The head of the 1 ← 0 band of ⁶⁹Ga¹⁸O

For the ²Σ⁺ state of ⁶⁹Ga¹⁸O, with electron spin ignored, let ρ = r/(1.721 Å) > 0 be the scaled bond length and z = 1 − 1/ρ. At rotational quantum number J, in cm⁻¹,

H_J = 0.3988(−d²/dρ² + J(J + 1)/ρ²) + V, V = 293600z² − 484000z³ + 29000z⁴ + 303000z⁵ + 3900000z⁶.

The constant B = 0.3988 belongs to the reduced mass 14.272 u. V was fitted to B3LYP/def2-TZVPP energies from 1.52 to 2.10 Å (rms error 2 cm⁻¹ about its unrounded minimum) and made to keep a single well outside that range; the rounded numbers define H_J.

Its eigenvalues are E(v, J), v = 0, 1, …. The R branch has lines R(J) = E(1, J + 1) − E(0, J). Find a J at which they stop rising and turn back, and prove it. All claims are about this model, not about experiment.

Bounds, including derived ones, are rounded outwards (lower ones down, upper ones up). Widths come from the rounded bounds, not all of which are printed.

An uncertified grid solution has rotational constants B₀ = 0.396952 and B₁ = 0.393254. With m = J + 1 the lines are then near 674.17 + 0.790206m − 0.003698m², highest at J ≈ 105.8. The centrifugal term −4Dm³, with D = 0.3988²/293600 = 5.42×10⁻⁷, moves this to 97.3, and the grid's own lines peak at J = 96. A proof needs opposite signs for

R(96) − R(95) = E(1, 97) − E(1, 96) − E(0, 96) + E(0, 95),
R(97) − R(96) = E(1, 98) − E(1, 97) − E(0, 97) + E(0, 96).

Upper bounds alone decide neither. Sharp lower bounds up to v = 1 need a rough one on v = 2. Sturm's theorem gives V ≥ 184000(z + 0.005)² − 13 on z < 1. This Kratzer potential has the exact levels 184000·1.005²·(1 − g/n²) − 13, with g = 184000/0.3988 = 461384.152 and n = v + ½ + √(g + (J + ½)²). Hence E(2, 95) ≥ 4910.6 (n = 688.433235), E(2, 96) ≥ 4984.1 (n = 688.573176), E(2, 97) ≥ 5058.3 (n = 688.714546) and E(2, 98) ≥ 5133.3 (n = 688.857343).

At J = 97, the 2 functions ρ^(829.4 + k) exp(−814ρ), k = 0, 1, have Ritz values θ = 4064.97, 4704.06, rounded up. The residuals (H − θᵢ)φᵢ of the Ritz vectors have the Gram matrix

G ≈ [285.7, −120.9; −120.9, 1078].

The distances to 5058.3 are d = 993.3, 354.2. Lehmann's lower bounds are the eigenvalues of the matrix form of Temple's formula,

θᵢδᵢⱼ − Gᵢⱼ/√(dᵢdⱼ) ≈ [4064.68, 0.20; 0.20, 4701.01],

namely E(0, 97) ≥ 4064.67 and E(1, 97) ≥ 4701.00.

The table's first two rows take their upper bounds from ρ^829.4 to ρ^830.4, times exp(−814ρ), and each later row adds one power at either end. Widths of enclosures are relative to 2B = 0.7976, the spacing of lines near the band's origin. Bounds that are not printed are kept to 7 decimals. Lehmann's times leave out optimizing the Kratzer potential and the exponents.

lower bounds | width of E(0, 97) | width of E(1, 97) | R(96) − R(95) | R(97) − R(96) | time
Kratzer | 7660% | 21500% | [−233, 234] | [−233, 233] | 200 ms
Lehmann, 2 functions | 38% | 384% | [−3.4, 3.4] | [−3.4, 3.4] | 20 ms
Lehmann, 4 functions | 0.62% | 372% | [−3.0, 3.0] | [−3.0, 3.0] | 20 ms
Lehmann, 6 functions | 0.051% | 0.92% | [−0.008, 0.009] | [−0.017, −0.001] | 30 ms
Lehmann, 8 functions | 0.00011% | 0.016% | [0.00010, 0.00034] | [−0.00912, −0.00881] | 40 ms
Lehmann, 10 functions | 1.3×10⁻⁵% | 0.0014% | [0.000216, 0.000240] | [−0.008961, −0.008936] | 40 ms
Lehmann, 12 functions | 1.3×10⁻⁵% | 1.3×10⁻⁵% | [0.0002278, 0.0002282] | [−0.0089488, −0.0089484] | 60 ms

Both signs are first decided with 8 functions. The last row gives

J | E(0, J) | E(1, J + 1) | R(J)
95 | [3915.5546335, 3915.5546336] | [4629.2296667, 4629.2296668] | [713.6750331, 713.6750333]
96 | [3989.8204485, 3989.8204486] | [4703.4957097, 4703.4957098] | [713.6752611, 713.6752613]
97 | [4064.8180521, 4064.8180522] | [4778.4843647, 4778.4843648] | [713.6663125, 713.6663127]

So the R branch of ⁶⁹Ga¹⁸O turns back at J = 96, about 39.5 cm⁻¹ above the band's origin. The rigid estimate 105.8 is 10 lines too late, and the corrected one, 97.3, is 1 line too late.

Gaps and ratios use the printed bounds unless stated. Intermediate decimals and uncertified values are each rounded from full precision, but the formula for the lines and both estimates of J use the printed constants.